Rotating before bounding: a compass model in a field on an open chain of three sites

Each site has a spin ½ with Pauli matrices X, Y, Z, and a string is a product of these. Enclose the lowest eigenvalue E₀ of
  (a) H = −Z₁Z₂ − X₂X₃ − Z₁ − Z₂ − Z₃
  (b) H = −2X₁X₂ − 2Z₂Z₃ − X₁ − X₂ − X₃ − 2Z₁ − 2Z₂ − 2Z₃

Bounds, including intermediate ones, are rounded outwards (lower ones down, upper ones up). Percentages come from the rounded numbers as printed.

(a) A sum Σ aP of mutually anticommuting strings squares to Σ a², so it is at least −√(Σ a²). Splitting the terms into such groups,
  −X₂X₃ − Z₃ ≥ −√(1 + 1) = −√2
  −Z₁ − Z₂ − Z₁Z₂ ≥ −3 (term by term)
and E₀ ≥ −3 − √2 ≥ −4.4143.

A unitary U = exp(iθG/2) keeps the spectrum but changes this bound, so G and θ can be chosen to improve it. A string P that anticommutes with G becomes U†PU = cP + i·sPG, where c = cos θ and s = sin θ. G = Y₂X₃ with c = 0.6, s = −0.8 sends
  −Z₁Z₂ → −0.6Z₁Z₂ + 0.8Z₁X₂X₃, −X₂X₃ → −0.6X₂X₃ − 0.8Z₂, −Z₂ → −0.6Z₂ + 0.8X₂X₃, −Z₃ → −0.6Z₃ − 0.8Y₂Y₃
and gives H′ = −0.6Z₁Z₂ + 0.8Z₁X₂X₃ + 0.2X₂X₃ − 1.4Z₂ − Z₁ − 0.6Z₃ − 0.8Y₂Y₃.

Grouping again,
  −Z₁ ≥ −1
  −1.4Z₂ + 0.8Z₁X₂X₃ ≥ −1.613
  −0.6Z₁Z₂ + 0.2X₂X₃ ≥ −0.633
  −0.6Z₃ − 0.8Y₂Y₃ ≥ −1
so E₀ ≥ −4.246.

For an upper bound, use the original H and take the state (unnormalized, with Z = 1 on ↑):
  6|↑↑↑⟩ + |↑↓↓⟩ on sites 1, 2 and 3, with ⟨Z₁⟩ = 1, ⟨Z₂⟩ = ⟨Z₃⟩ = ⟨Z₁Z₂⟩ = 35/37, ⟨X₂X₃⟩ = 12/37
This gives ⟨H⟩ = −35/37 − 12/37 − 1 − 35/37 − 35/37 = −154/37 ≤ −4.1621.

Hence −4.246 ≤ E₀ ≤ −4.1621, a gap of 2.0% of the trial energy's depth below the spectrum's mean (at 0). Numerically (uncertified) E₀ ≈ −4.1623, so the lower bound has over 99% of the slack.

(b) Grouping the terms,
  −X₁ − 2Z₁ ≥ −√(1 + 4) = −√5
  −X₂ − 2Z₂ ≥ −√(1 + 4) = −√5
  −2X₁X₂ − 2Z₂Z₃ ≥ −√(4 + 4) = −2√2
  −X₃ − 2Z₃ ≥ −√(1 + 4) = −√5
and E₀ ≥ −2√2 − 3√5 ≥ −9.5367.

G = Y₁X₂ with c = 0.6, s = −0.8 sends
  −2X₁X₂ → −1.2X₁X₂ − 1.6Z₁, −2Z₂Z₃ → −1.2Z₂Z₃ − 1.6Y₁Y₂Z₃, −X₁ → −0.6X₁ − 0.8Z₁X₂, −2Z₁ → −1.2Z₁ + 1.6X₁X₂, −2Z₂ → −1.2Z₂ − 1.6Y₁Y₂
and gives H′ = 0.4X₁X₂ − 2.8Z₁ − 1.2Z₂Z₃ − 1.6Y₁Y₂Z₃ − 0.6X₁ − 0.8Z₁X₂ − X₂ − X₃ − 1.2Z₂ − 1.6Y₁Y₂ − 2Z₃.

Grouping again,
  −0.6X₁ − 2.8Z₁ − 1.6Y₁Y₂ ≥ −3.281
  −X₂ − 1.2Z₂ − 1.6Y₁Y₂Z₃ ≥ −2.237
  0.4X₁X₂ − 0.8Z₁X₂ − 1.2Z₂Z₃ ≥ −1.497
  −X₃ − 2Z₃ ≥ −2.237
so E₀ ≥ −9.252.

For an upper bound, use the original H and take these blocks side by side:
  5|↑↑⟩ + |↑↓⟩ + 2|↓↑⟩ + |↓↓⟩ on sites 1 and 2, with ⟨X₁⟩ = 22/31, ⟨Z₁⟩ = 21/31, ⟨X₂⟩ = ⟨X₁X₂⟩ = 14/31, ⟨Z₂⟩ = 27/31
  7|↑⟩ + |↓⟩ on site 3, with ⟨X₃⟩ = 7/25, ⟨Z₃⟩ = 24/25
A term's mean is the product of its parts' means in the blocks. This gives ⟨H⟩ = −2·(14/31) − 2·(27/31)·(24/25) − 22/31 − 14/31 − 7/25 − 2·(21/31) − 2·(27/31) − 2·(24/25) = −7001/775 ≤ −9.0335.

Hence −9.252 ≤ E₀ ≤ −9.0335, a gap of 2.4% of the trial energy's depth below the spectrum's mean (at 0). Numerically E₀ ≈ −9.0651, so the lower bound has 86% of the slack.